Extending a lower bound as orbitals are added: 6 electrons in 5 orbitals of dimethylamine with its N–H7 bond stretched to 2.60 Å

Dimethylamine (C₂H₇N, SMILES CNC, with its heavy atoms numbered from the left), with its N–H7 bond stretched from 1.02 to 2.60 Å. Bond lengths in Å: N–C3 1.45. We keep 6 electrons in 5 localized RHF/cc-pVDZ orbitals, and freeze the other 20. Filled in the mean field: 1 = σ(N–C3), 2 = sp(N), 3 = σ(N–H7). Empty: 4 = σ*(N–H7), 5 = σ*(N–C3).

Let a_p and b_p remove an up and a down electron from orbital p, and E_pq = a_p†a_q + b_p†b_q. Then H = Σ h_pq E_pq + ½ Σ (pq|rs) (E_pq E_rs − δ_qr E_ps) is defined by these rounded integrals, with h_pq = h_qp and (pq|rs) = (qp|rs) = (rs|pq). Any others are set to zero. That can drop small repulsion integrals. With that and the rounding, this H is only a model of the active space. Energies are in millihartree.
h11 = −3272, h22 = −3061, h33 = −1952, h44 = −2337, h55 = −2135, h12 = −218, h14 = −8, h15 = −429, h23 = −25, h24 = −28, h25 = −44, h34 = −634, h35 = −16, h45 = −5
(11|11) = 772, (11|22) = 518, (11|33) = 313, (11|44) = 441, (11|55) = 673, (22|22) = 780, (22|33) = 345, (22|44) = 493, (22|55) = 492, (33|33) = 387, (33|44) = 398, (33|55) = 291, (44|44) = 488, (44|55) = 410, (55|55) = 653
(12|12) = 29, (13|13) = 16, (14|14) = 27, (15|15) = 167, (23|23) = 26, (24|24) = 53, (25|25) = 32, (34|34) = 177, (35|35) = 8, (45|45) = 21
(11|12) = 19, (11|13) = −9, (11|14) = −3, (11|15) = 65, (11|23) = −7, (11|24) = −5, (11|25) = 41, (11|34) = 170, (11|35) = 14, (11|45) = −7, (22|12) = 30, (22|13) = −3, (22|14) = −4, (22|15) = 143, (22|23) = −7, (22|25) = −12, (22|34) = 190, (22|35) = −2, (22|45) = −14, (33|12) = 8, (33|13) = 9, (33|14) = 8, (33|15) = 54, (33|23) = 12, (33|24) = 16, (33|25) = −2, (33|34) = −28, (33|35) = −2, (33|45) = 4, (44|12) = 16, (44|13) = 6, (44|14) = 5, (44|15) = 106, (44|23) = 5, (44|24) = 12, (44|34) = 72, (44|45) = −2, (55|12) = 11, (55|13) = −9, (55|14) = −3, (55|15) = 20, (55|23) = −5, (55|24) = −3, (55|25) = 33, (55|34) = 152, (55|35) = 13, (55|45) = −8
(12|13) = −2, (12|15) = 17, (12|23) = −2, (12|24) = −2, (12|25) = 22, (12|34) = 9, (13|14) = 20, (13|15) = 7, (13|23) = 10, (13|24) = 15, (13|25) = −3, (13|35) = 8, (13|45) = 16, (14|15) = 2, (14|23) = 14, (14|24) = 20, (14|35) = 13, (14|45) = 22, (15|24) = 2, (15|25) = −9, (15|34) = 60, (15|35) = −5, (15|45) = −2, (23|24) = 36, (23|25) = −3, (23|34) = −4, (23|35) = 4, (23|45) = 10, (24|25) = −4, (24|34) = −3, (24|35) = 7, (24|45) = 14, (25|34) = 2, (34|35) = 6, (34|45) = −7, (35|45) = 11

We have numbered the empty orbitals roughly in order of falling occupation, from a preliminary diagonalization of the whole active space. We begin with orbitals 1 to 4, dropping every term of H that has another, and then bring back orbital 5. H, E₀, the operators and the sums over orbitals always refer to the orbitals kept so far.

E₀ is the lowest energy of this finite-basis H for 6 electrons with total spin 0. ⟨H⟩ is linear in the moments γ_pq = ⟨E_pq⟩ and Γ(pq|rs) = ⟨E_pq E_rs⟩ − δ_qr γ_ps, the spin-free one- and two-electron reduced density matrices (RDMs). As H is real, we can take the state to be real, with γ_pq = γ_qp and Γ(pq|rs) = Γ(rs|pq) = Γ(qp|sr). Minimizing ⟨H⟩ over all values of the moments that meet a chosen set of necessary conditions is a semidefinite program, and gives a lower bound (the variational 2-RDM method, or bootstrap).

Our operators are the excitations E_pq, the triplet excitations M_pq = √6 b_p†a_q, the singlet pairs S_pq = b_q a_p + b_p a_q, the triplet pairs T_pq = √6 a_q a_p, the hole pairs S† and T†, and c_p = √2 a_p and c†. The square roots only clear fractions. Averaging a state over all directions of its spin leaves γ and Γ unchanged, so we always do so, for trial states too. Then γ and Γ determine the averages of our operators' products. Normal ordering gives
⟨M_pq†M_rs⟩ = 3δ_pr γ_qs − Γ(qp|rs) − 2Γ(qs|rp)
⟨S_pq†S_rs⟩ = Γ(pr|qs) + Γ(ps|qr)
For holes, add 2δ_pq w_rs + 2δ_rs w_pq − δ_ps w_rq − δ_rq w_ps to each Γ(pq|rs), where w = δ − γ.

The N-representability conditions that we impose are:
- Sum rules, two for the number of electrons and one for the total spin: Σ γ_pp = 6, Σ_r Γ(pq|rr) = 5γ_pq and Σ_r Γ(pr|rq) = −γ_pq.
- Box bounds: 0 ≤ γ_pp ≤ 2, 0 ≤ Γ(pp|qq) ≤ 4, and any other γ is within ±1 and Γ within ±2.
- ⟨A†A⟩ ≥ 0 for each single operator A above.
- The square O†O has ⟨O†O⟩ ≥ 0 for every real combination O of the operators in a chosen basis, so that their moment matrix ⟨A†B⟩ is positive semidefinite. It has a block for each type of operator, and the constant 1 counts as type E. Complete blocks give the P (S, T), Q (S†, T†) and G (E, M) conditions. With only two holes, as at the start, Q alone would already be exact.

This H is small enough to diagonalize, so we do that first. To make a trial state, we take the main kets of the exact lowest state, and optimize and round their amplitudes. This trial state, which we don't normalize, gives an upper bound. In its kets, pq creates the singlet pair a_p†b_q† + a_q†b_p†, and pp creates a_p†b_p†.
ψ = 50|11 22 33⟩ − 23|11 22 44⟩ + 5|11 22 34⟩ − 3|11 23 44⟩ − 2|11 33 44⟩ + |11 24 33⟩
Its energy is U ≈ −10151.548, and its correlation energy, counted from its first ket, is 83. The orbitals hold 2.00, 1.99, 1.64 and 0.37 electrons. By the gap we mean U minus the lower bound, and by a gain or loss a rise or fall of the lower bound. We also solve with complete blocks beforehand, and use that bound and E₀ to judge our progress and decide when to stop.

We start with the operators that act only within orbitals {3, 4}:
Block E: 1, E33, E34, E43, E44
Block M: M33, M34, M43, M44
Block S: S33, S34, S44
Block S†: S33†, S34†, S44†
Block T: T34
Block T†: T34†
Block c: c3, c4
Block c†: c3†, c4†
The bound is then −12172.

At each step we look for single operators or small groups that would rule out the current minimizer, and shortlist them, mainly by cheap estimates that use ψ. We try each candidate by solving again, and keep the one that raises the bound most per operator. Those that we show or work through are picked afterwards: the winner, and a sample that favours large gains and violations. Choices are made before rounding, and ties or very near ties are broken arbitrarily. Gains, losses and computed bounds follow from the rounded gaps, so a very small gain or loss shows as zero. Moments, matrix entries, weights and other diagnostics are each rounded from unrounded values, so they can disagree in the last digits, or show as zero when small. Numbers are computed in floating point unless they are called proved. Proved bounds are rounded outwards, and the windows between them come from the printed numbers, as do percentages. By the minimizer we mean the optimal moments, taken near their analytic centre if they aren't unique.

In tables, O combines the new operators, and perhaps some already in the basis, so that its square has a negative average at the minimizer.

Steps 1 to 12, showing only what we keep:
step | gap | add | O | ⟨O†O⟩ | in ψ | gain
1 | 2020 | E12 | E12 + 0.8 E34 + 0.6 E43 | −5.5 | 0.12 | 344
2 | 1676 | S22† | S22† + S34† | −8.0 | 0.06 | 301
3 | 1375 | S12† | S12† + S34† | −7.9 | 0.03 | 251
4 | 1124 | S11† | S11† + S34† | −8.0 | 0.03 | 270
5 | 854 | M12 | M12 − M44 | −7.4 | 0.05 | 178
6 | 676 | E23, E24 | E12 − E23 − E24 | −12 | <0.1 | 351
7 | 325 | E31 | E31 − 0.7 E12 + 0.7 E24 | −5.2 | 0.37 | 107
8 | 217.5 | E11 | E23 + E24 − 0.7 E11 | −3.6 | 1.7 | 111.9
9 | 105.6 | E14 | E14 + 0.7 E33 − 0.6 E11 | −4.9 | 0.28 | 90.0
10 | 15.58 | E13 | E13 − 0.6 E11 + 0.5 E33 | −1.4 | 0.29 | 12.94
11 | 2.644 | S23† | S23† − 0.9 S34† − 0.2 S44† | −0.21 | 0.008 | 1.153
12 | 1.491 | E32 | E23 + 0.7 E24 − 0.14 E11 + 0.12 E33 − 0.1 E32 | −0.0048 | 0.0013 | 0.636

With 13 operators added, the gap is 0.855. We stop here, and accept this gap against the 0.442 that complete blocks would leave. We try removing each operator in turn, and drop 9 that add little. We keep these, with a gap of 0.855:
Block E: all but E21, E22, E41 and E42
Block M: M12, M33, M34, M43, M44
Block S†: all but S13†, S14† and S24†

The sum-of-squares certificate for the conditions that we chose, rounded to rational numbers and verified in exact arithmetic, proves E₀ ≥ −10152.403.

With the trial state, we have proved −10152.403 ≤ E₀ ≤ −10151.547, a window of 0.856, or 1.0% of ψ's correlation energy. Our earlier diagonalization gave E₀ ≈ −10151.989, so the lower bound is off by 0.414 and the upper by 0.442.

Now bring back orbital 5, σ*(N–C3). That can lower E₀, so the last lower bound need not hold.

As before, we first diagonalize H, solve with complete blocks, and make a trial state:
ψ = 200|11 22 33⟩ − 92|11 22 44⟩ + 22|11 22 34⟩ − 17|22 33 55⟩ − 11|11 23 44⟩ − 8|11 33 44⟩ + 8|22 44 55⟩ + 6|11 24 33⟩ − 5|11 22 45⟩ + 5|13 22 45⟩ + 5|15 22 44⟩ − 4|11 33 55⟩ − 3|12 33 55⟩ + 3|13 22 44⟩ − 3|15 22 33⟩ − 2|11 24 35⟩ + 2|11 44 55⟩ − 2|14 22 33⟩ − 2|15 22 34⟩ − 2|22 33 44⟩ − 2|22 34 55⟩ + |12 44 55⟩
Its energy is U ≈ −10173.712, and its correlation energy, counted from its first ket, is 105. The orbitals hold 1.98, 1.99, 1.63, 0.38 and 0.02 electrons.

With the basis that we have, the bound is −14072.

No operator in the basis acts on the new orbital yet. So for as long as box bounds account for over 30% of the gap, we try whole classes of operators that do, and keep the class that gains most per operator if it closes at least a fifth of the gap. The gap is 3898.
The off-diagonal moments that lower the minimizer's energy most, relative to ψ, are Γ(22|34) = −1.76 (0.19 in ψ; coefficient 380 in ⟨H⟩, counting every term with this moment), Γ(15|22) = −2 (−0.09 in ψ; coefficient 286 in ⟨H⟩) and Γ(15|44) = −2 (−0.04 in ψ; coefficient 212 in ⟨H⟩).
add | gain
E15, E25, E35, E45 | 2223
E15, E25, E35, E45, E51, E52, E53, E54, E55 | 3860
E51, E52, E53, E54 | 1796
M15, M25, M35, M45 | 1163
M15, M25, M35, M45, M51, M52, M53, M54, M55 | 2517
M51, M52, M53, M54 | 895
S15, S25, S35, S45, S55 | 595
S15†, S25†, S35†, S45†, S55† | 2248
T15, T25, T35, T45 | 180
T15†, T25†, T35†, T45† | 0
We keep E15, E25, E35 and E45.

The gap is 1675.
Off the diagonal, the energy is lowered most by Γ(22|34) = −1.87 (0.19 in ψ; coefficient 380 in ⟨H⟩), Γ(15|22) = −2 (−0.09 in ψ; coefficient 286 in ⟨H⟩) and Γ(15|15) = −2 (−0.17 in ψ; coefficient 167 in ⟨H⟩).
add | gain
E51, E52, E53, E54 | 904
E51, E52, E53, E54, E55 | 1637
M15, M25, M35, M45 | 254
M15, M25, M35, M45, M51, M52, M53, M54, M55 | 1553
M51, M52, M53, M54 | 475
S15, S25, S35, S45, S55 | 914
S15†, S25†, S35†, S45†, S55† | 1349
T15, T25, T35, T45 | 149
T15†, T25†, T35†, T45† | 5
We keep E51, E52, E53, E54 and E55.

Steps 1 to 5, showing only what we keep:
step | gap | add | O | ⟨O†O⟩ | in ψ | gain
1 | 37.9 | S55† | S11† + 0.2 S55† | −0.16 | 0.053 | 12.9
2 | 24.95 | E21 | E21 + 0.9 E15 | −0.38 | 0.028 | 8.17
3 | 16.78 | M15, M51 | M15 + 0.7 M34 − 0.4 M43 − 0.2 M51 | −0.43 | 0.092 | 5.39
4 | 11.39 | E42 | E35 − 0.7 E25 + 0.3 E24 + 0.1 E42 | −0.022 | 0.013 | 1.63
5 | 9.76 | E41 | E21 − 0.4 E12 + 0.4 E45 + 0.2 E31 + 0.07 E41 | −0.0061 | 0.0064 | 1.25

The dual solution is a certificate: it writes ⟨H⟩ as the bound plus nonnegative terms, such as weighted squares. A term's slack is its value in ψ, so the slacks add up to the gap and show where the bound, or ψ, falls short. In a tight certificate, an operator's square can therefore have a large weight only if the operator nearly annihilates ψ. A certificate's split into squares isn't unique, so squares that we quote in different places can come from different splits.

Step 6. The gap is 8.51. We try 31 candidates.
Terms with most slack, taking at most one from each block: the square of E45 − 0.51 E15 + 0.49 E35 − 0.74 + … with weight 83 has 1.8; the square of S22† + 0.46 S11† + 0.42 S12† + 0.38 S33† + … with weight 56 has 0.5.
Off the diagonal, the energy is lowered most by Γ(15|15) = −0.21 (−0.17 in ψ; coefficient 167 in ⟨H⟩), Γ(11|34) = 0.176 (0.193 in ψ; coefficient 340 in ⟨H⟩), Γ(22|34) = 0.179 (0.191 in ψ; coefficient 380 in ⟨H⟩) and Γ(15|34) = −0.082 (−0.065 in ψ; coefficient 120 in ⟨H⟩).
As a check, we then solve for each operator not yet in block M, with these gains: M11 → 0.59; M13 → 0.01; M14 → 0.16; M21 → 0.16; M22 → 0.20; M23 → 0.01; M24 → 0.01; M25 → 0.08; M31 → 0.01; M32 → 0.21; M35 → 0.19; M41 → 0.00; M42 → 0.01; M45 → 0.05; M52 → 0.23; M53 → 0.05; M54 → 0.07; M55 → 0.38.
And for each not yet in block S†: S13† → 0.32; S14† → 0.14; S15† → 0.14; S24† → 0.54; S25† → 0.13; S35† → 0.24; S45† → 0.09.
The best of these is also the best of our candidates. We keep M11, which flips the spin in σ(N–C3).

If a square averages to −v at the minimizer, forcing it up to zero should raise the bound by about kv²/2, where k is its stiffness. A new operator often gains more than that, since it allows other squares too. One extra solve gives the stiffness of every square: 1/k = gᵀ(∇²Φ)⁻¹g, where g is the gradient of that average with respect to the independent moments, and Φ = −μ Σ log det is the interior-point solver's barrier, summed over the blocks and scalar inequalities, at the central path's point with μ = gap/200.

Step 7. The gap is 7.92. We try 29 candidates, and show 6.
add | lowest eigenvector of the enlarged matrix | eigenvalue −v | eigenvector's square in ψ | k | kv²/2 | gain
M23 | 0.6 M33 − 0.5 M11 + 0.5 M12 + 0.3 M23 + … | −0.0017 | 0.026 | 560 | <0.01 | 0.00
M32 | 0.8 M33 + 0.5 M12 + 0.3 M34 − 0.2 M32 + … | −0.025 | 0.024 | 490 | 0.15 | 0.31
M35 | 0.6 M35 − 0.5 M15 − 0.3 M34 − 0.3 M44 + … | −0.036 | 0.017 | 51 | 0.03 | 0.14
S13† | 0.7 S13† − 0.4 S33† − 0.4 S23† − 0.3 S11† + … | −0.045 | 0.0040 | 110 | 0.11 | 0.22
S14† | 0.7 S14† + 0.5 S34† − 0.4 S11† − 0.2 S33† + … | −0.021 | 0.0076 | 140 | 0.03 | 0.04
S24† | 0.7 S24† + 0.5 S23† − 0.3 S12† + 0.3 S22† + … | −0.012 | 0.0014 | 1100 | 0.08 | 0.28
We keep M32, which moves an electron from sp(N) to σ(N–H7) and flips its spin. The new certificate has M32 in the square of M11 − 0.79 M33 − 0.71 M34 + 0.15 M32 + …, with weight 13, and its cross terms with M32 supply 5.7 of the coefficient 32 of Γ(24|33) in ⟨H⟩.

Step 8. The gap is 7.61. We try 29 candidates, and show 9.
Slack in each block or other part of the certificate, leaving out any that rounds to zero: E 5.8, M 1.0, S† 0.8.
(a) The minimizer has Γ(22|34) = 0.177 (0.191 in ψ; coefficient 380 in ⟨H⟩) and Γ(22|44) = 0.731 (0.739 in ψ). For A = S24† and B = S23†,
⟨A†A⟩ = 2 − γ22 − γ44 + Γ(22|44) + Γ(24|42) = 0.006
⟨A†B⟩ = −γ34 + Γ(22|34) + Γ(23|42) = −0.020, ⟨B†B⟩ = 2 − γ22 − γ33 + Γ(22|33) + Γ(23|32) = 0.021
So O = A + 0.7B has ⟨O†O⟩ = −0.012, against 0.0020 in ψ.
Adding S24† would give the enlarged matrix the lowest eigenvalue −0.014, whose eigenvector's square has stiffness 910, which suggests a gain of 0.09. It gains 0.27.
(b) The minimizer has Γ(44|55) = 0.034 (0.012 in ψ) and Γ(44|44) = 0.359 (0.353 in ψ). For A = M44, B = M55, C = M12 and D = M43,
⟨A†A⟩ = 3γ44 − 3Γ(44|44) = 0.0747
⟨A†B⟩ = −Γ(44|55) − 2Γ(45|54) = −0.0177, ⟨B†B⟩ = 3γ55 − 3Γ(55|55) = 0.0181
⟨A†C⟩ = −Γ(12|44) − 2Γ(14|42) = 0.0217, ⟨B†C⟩ = −Γ(12|55) − 2Γ(15|52) = 0.0053, ⟨C†C⟩ = 3γ22 − 2Γ(11|22) − Γ(12|21) = 0.052
⟨A†D⟩ = 3γ34 − 3Γ(34|44) = 0.488, ⟨B†D⟩ = −Γ(34|55) − 2Γ(35|54) = −0.017, ⟨C†D⟩ = −Γ(12|34) − 2Γ(14|32) = −0.017, ⟨D†D⟩ = 3γ33 − 2Γ(33|44) − Γ(34|43) = 4.78
So O = A + 0.9B − 0.5C − 0.1D has ⟨O†O⟩ = −0.0044, against 0.025 in ψ.
Adding M55 would give eigenvalue −0.010 and stiffness 650, so we expect 0.03. It gains 0.08.
Gains from other candidates: M13 → 0.07; M14 → 0.17; M52 → 0.20; S13† → 0.18; S14† → 0.04; S15† → 0.10; T14† and T24† → 0.11.
We keep S24†, which puts a singlet pair into sp(N) and σ*(N–H7). Since S24† puts an electron into the nearly full sp(N), it nearly annihilates ψ, and its square averages to only 0.0045 there. The new certificate has S24† in the square of S24† + 0.76 S23† − 0.32 S34† − 0.15 S12† + …, with weight 28, and its cross terms with S24† supply 43 of the coefficient 72 of Γ(23|42) in ⟨H⟩.

Step 9. The gap is 7.34. We try 28 candidates, and show 6.
add | eigenvector | −v | in ψ | k | kv²/2 | gain
M14 | 0.7 M14 − 0.5 M34 + 0.3 M44 − 0.3 M15 + … | −0.047 | 0.010 | 27 | 0.03 | 0.14
M52 | 0.8 M15 − 0.4 M33 − 0.3 M34 + 0.03 M52 + … | −0.0050 | 0.0090 | 9200 | 0.12 | 0.23
M55 | 0.6 M55 + 0.5 M44 − 0.4 M12 − 0.4 M33 + … | −0.0067 | 0.013 | 930 | 0.02 | 0.09
S13† | 0.7 S13† − 0.5 S33† − 0.3 S11† + 0.3 S34† + … | −0.052 | 0.0036 | 81 | 0.11 | 0.22
S14† | 0.7 S14† + 0.4 S24† − 0.4 S33† + 0.4 S34† + … | −0.030 | 0.0071 | 170 | 0.08 | 0.19
T14†, T24† | 0.9 T24† + 0.5 T14† | −0.016 | 0.0054 | 940 | 0.12 | 0.14
We keep M52, which moves an electron from sp(N) to σ*(N–C3) and flips its spin.

Step 10. The gap is 7.11. We try 27 candidates, and show 9.
add | eigenvector | −v | in ψ | k | kv²/2 | gain
M14 | 0.7 M14 − 0.5 M34 + 0.3 M44 − 0.3 M15 + … | −0.047 | 0.010 | 28 | 0.03 | 0.15
M21 | 0.6 M21 − 0.5 M44 + 0.4 M12 + 0.3 M11 + … | −0.023 | 0.019 | 360 | 0.10 | 0.13
M22 | 0.6 M33 + 0.5 M22 + 0.4 M11 + 0.3 M12 + … | −0.0048 | 0.0090 | 2500 | 0.03 | 0.08
M25 | 0.7 M25 + 0.6 M34 − 0.3 M43 + 0.2 M33 + … | −0.036 | 0.010 | 79 | 0.05 | 0.12
M41 | 0.6 M11 − 0.6 M44 + 0.3 M33 − 0.025 M41 + … | −0.0028 | 0.017 | 1500 | 0.01 | 0.03
S13† | 0.7 S13† − 0.5 S33† − 0.4 S11† + 0.3 S34† + … | −0.050 | 0.0034 | 83 | 0.10 | 0.22
S35† | 0.7 S34† − 0.6 S33† − 0.2 S44† + 0.1 S35† + … | −0.0076 | 0.0045 | 1900 | 0.05 | 0.19
S45† | 0.7 S33† + 0.4 S23† + 0.4 S12† + 0.08 S45† + … | −0.0087 | 0.0042 | 2400 | 0.09 | 0.19
T14†, T24† | 0.9 T24† + 0.5 T14† | −0.015 | 0.0052 | 1100 | 0.12 | 0.15
We keep S13†, which puts a singlet pair into σ(N–C3) and σ(N–H7). Since S13† puts an electron into the nearly full σ(N–C3), it nearly annihilates ψ, and its square averages to only 0.010 there. The new certificate has S13† in the square of S24† + 0.88 S23† + 0.52 S11† − 0.21 S13† + …, with weight 20, and its cross terms with S13† supply −8.4 of the coefficient −18 of Γ(11|13) in ⟨H⟩.

Step 11. The gap is 6.89. We try 27 candidates, and show 8.
(a) The minimizer has Γ(11|14) = −0.039 (−0.017 in ψ; coefficient −6 in ⟨H⟩). For A = S11†, B = S14† and C = S55†,
⟨A†A⟩ = 4 − 4γ11 + 2Γ(11|11) = 0.041
⟨A†B⟩ = −2γ14 + 2Γ(11|14) = −0.015, ⟨B†B⟩ = 2 − γ11 − γ44 + Γ(11|44) + Γ(14|41) = 0.002
⟨A†C⟩ = 2Γ(15|15) = −0.39, ⟨B†C⟩ = 2Γ(15|45) = 0.02, ⟨C†C⟩ = 4 − 4γ55 + 2Γ(55|55) = 3.94
So O = A + B + 0.1C has ⟨O†O⟩ = −0.022, against 0.015 in ψ.
Adding S14† would give eigenvalue −0.019 and stiffness 340, so we expect 0.06. It gains 0.33.
(b) The minimizer has γ23 = 0.043 (0.038 in ψ; coefficient −50 in ⟨H⟩) and γ34 = 0.0943 (0.0969 in ψ; coefficient −1268 in ⟨H⟩). For A = M33, B = M34, C = M32 and D = M31,
⟨A†A⟩ = 3γ33 − 3Γ(33|33) = 0.0783
⟨A†B⟩ = 3γ34 − 3Γ(33|34) = −0.2433, ⟨B†B⟩ = 3γ44 − 2Γ(33|44) − Γ(34|43) = 1.040
⟨A†C⟩ = 3γ23 − 3Γ(23|33) = 0.1355, ⟨B†C⟩ = 3γ24 − Γ(23|34) − 2Γ(24|33) = 0.032, ⟨C†C⟩ = 3γ22 − 2Γ(22|33) − Γ(23|32) = 1.08
⟨A†D⟩ = 3γ13 − 3Γ(13|33) = −0.070, ⟨B†D⟩ = 3γ14 − Γ(13|34) − 2Γ(14|33) = −0.008, ⟨C†D⟩ = 3γ12 − 2Γ(12|33) − Γ(13|32) = 0.01, ⟨D†D⟩ = 3γ11 − 2Γ(11|33) − Γ(13|31) = 1.07
So O = A + 0.24B − 0.13C + 0.07D has ⟨O†O⟩ = −0.0026, against 0.010 in ψ.
Adding M31 would give eigenvalue −0.0068 and stiffness 3500, so we expect 0.08. It gains 0.18.
Gains from other candidates: M21 → 0.09; M45 → 0.02; M54 → 0.02; S45† → 0.15; T15† and T25† → 0.09; T15† and T34† → 0.07.
We keep S14†, which puts a singlet pair into σ(N–C3) and σ*(N–H7).

Step 12. The gap is 6.56. We try 43 candidates, and show 10.
add | eigenvector | −v | in ψ | k | kv²/2 | gain
M25 | 0.7 M25 + 0.6 M34 − 0.3 M43 + 0.2 M33 + … | −0.042 | 0.0087 | 82 | 0.07 | 0.16
M31 | 0.7 M33 + 0.5 M34 − 0.4 M11 + 0.08 M31 + … | −0.0069 | 0.013 | 3800 | 0.09 | 0.20
M35 | 0.6 M35 + 0.4 M33 − 0.4 M34 − 0.4 M44 + … | −0.037 | 0.016 | 37 | 0.03 | 0.08
M42 | 0.6 M11 + 0.5 M15 − 0.5 M34 − 0.024 M42 + … | −0.0011 | 0.0073 | 11000 | 0.01 | 0.03
S33, S44, S55 | 0.7 S55 + 0.7 S44 + 0.3 S33 | −0.022 | 0.032 | 97 | 0.02 | 0.03
S35† | 0.8 S34† − 0.5 S33† − 0.2 S13† + 0.2 S35† + … | −0.0079 | 0.0059 | 1700 | 0.05 | 0.17
T14†, T15† | T15† + 0.2 T14† | −0.0025 | 0.0056 | 9500 | 0.03 | 0.07
T15†, T23† | 0.9 T15† + 0.4 T23† | −0.0014 | 0.0039 | 5900 | 0.01 | 0.02
T15†, T34† | 0.8 T15† + 0.6 T34† | −0.0063 | 0.0026 | 4800 | 0.10 | 0.16
T15†, T45† | T15† − 0.021 T45† | −0.0021 | 0.0048 | 13000 | 0.03 | 0.06
We keep M31, which moves an electron from σ(N–C3) to σ(N–H7) and flips its spin.

Step 13. The gap is 6.36. We try 24 candidates, and show 9.
Terms with most slack: the square of E45 + 0.4 E35 + 0.31 E14 − 0.52 + … with weight 86 has 1.7; the square of M11 − 0.85 M34 − 0.62 M44 − 0.57 M33 + … with weight 19 has 0.6.
Off the diagonal, the energy is lowered most by Γ(15|15) = −0.192 (−0.167 in ψ; coefficient 167 in ⟨H⟩), Γ(15|34) = −0.086 (−0.065 in ψ; coefficient 120 in ⟨H⟩) and Γ(22|34) = 0.185 (0.191 in ψ; coefficient 380 in ⟨H⟩).
add | eigenvector | −v | in ψ | k | kv²/2 | gain
M21 | 0.6 M33 − 0.5 M15 + 0.4 M34 + 0.3 M21 + … | −0.0018 | 0.0074 | 3900 | 0.01 | 0.03
M25 | 0.7 M25 + 0.6 M34 − 0.3 M43 + 0.2 M33 + … | −0.038 | 0.0082 | 82 | 0.06 | 0.12
M45 | 0.6 M45 + 0.5 M34 − 0.4 M33 + 0.3 M44 + … | −0.020 | 0.022 | 120 | 0.02 | 0.06
M55 | 0.7 M55 − 0.6 M33 + 0.3 M44 + 0.2 M15 + … | −0.0075 | 0.0088 | 640 | 0.02 | 0.05
S33, S44, S55 | 0.7 S55 + 0.7 S44 + 0.3 S33 | −0.028 | 0.032 | 96 | 0.04 | 0.04
S34, S44, S55 | 0.8 S34 + 0.6 S55 + 0.2 S44 | −0.023 | 0.023 | 170 | 0.04 | 0.05
S15†, S35†, S45† | 0.5 S33† + 0.4 S13† + 0.4 S23† − 0.4 S22† + … | −0.013 | 0.0051 | 1400 | 0.12 | 0.59
S35† | 0.7 S34† − 0.6 S33† − 0.2 S44† + 0.2 S35† + … | −0.0074 | 0.0054 | 1700 | 0.05 | 0.14
T15†, T34† | 0.8 T15† + 0.6 T34† | −0.0047 | 0.0027 | 4800 | 0.05 | 0.10
We keep S15†, S35† and S45†.

With 25 operators added, the gap is 5.77. We stop here, and accept this gap against the 3.49 that complete blocks would leave. We try removing each operator in turn, and drop M12, which adds little. The gap is then 5.82.

The sum-of-squares certificate for the conditions that we chose, rounded to rational numbers and verified in exact arithmetic, proves E₀ ≥ −10179.53. These are some of its main squares:
weight | operator | slack
449 | E15 − 0.27 E55 − 0.22 E11 + 0.79 + … | 0.6
123 | E11 + 0.97 E55 + 0.6 E21 − 1.48 + … | 0.5
94 | S34† − 0.49 S33† − 0.12 S44† − 0.11 S24† + … | 0.1
44 | S33† + 0.46 S44† − 0.3 S15† + 0.17 S12† + … | 0.2
14 | M11 − 0.7 M44 − 0.68 M34 + 0.38 M43 + … | 0.3
The sum E11 + E55 counts the electrons in σ(N–C3) and σ*(N–C3) together, and that number fluctuates much less than its parts: its variance is 0.0041 in ψ, against 0.037 for E55 alone.
The sum E11 + E55 counts the electrons in σ(N–C3) and σ*(N–C3) together, and that number fluctuates much less than its parts: its variance is 0.0041 in ψ, against 0.034 for E11 alone.
To see why S34† and S33† go together, note that S34†|11 22 34⟩ = −S33†|11 22 44⟩. These kets have amplitudes 22 and −92 in ψ, so they cancel in S34† − 0.24 S33†. Its square averages to 0.0031 in ψ, against 0.043 for S34† alone.

With the trial state, we have proved −10179.53 ≤ E₀ ≤ −10173.71, a window of 5.82, or 5.5% of ψ's correlation energy. Our earlier diagonalization gave E₀ ≈ −10174.18, so the lower bound is off by 5.35 and the upper by 0.47.

Here is a summary, with the gaps that complete blocks would leave, alone and with the T1 and T2 conditions (⟨O†O + OO†⟩ ≥ 0 for every cubic O):
orbitals | operators kept | gap | with P, Q and G | with T1 and T2 too
4 | 25 | 0.855 | 0.442 | 0.442
5 | 49 | 5.82 | 3.49 | 0.494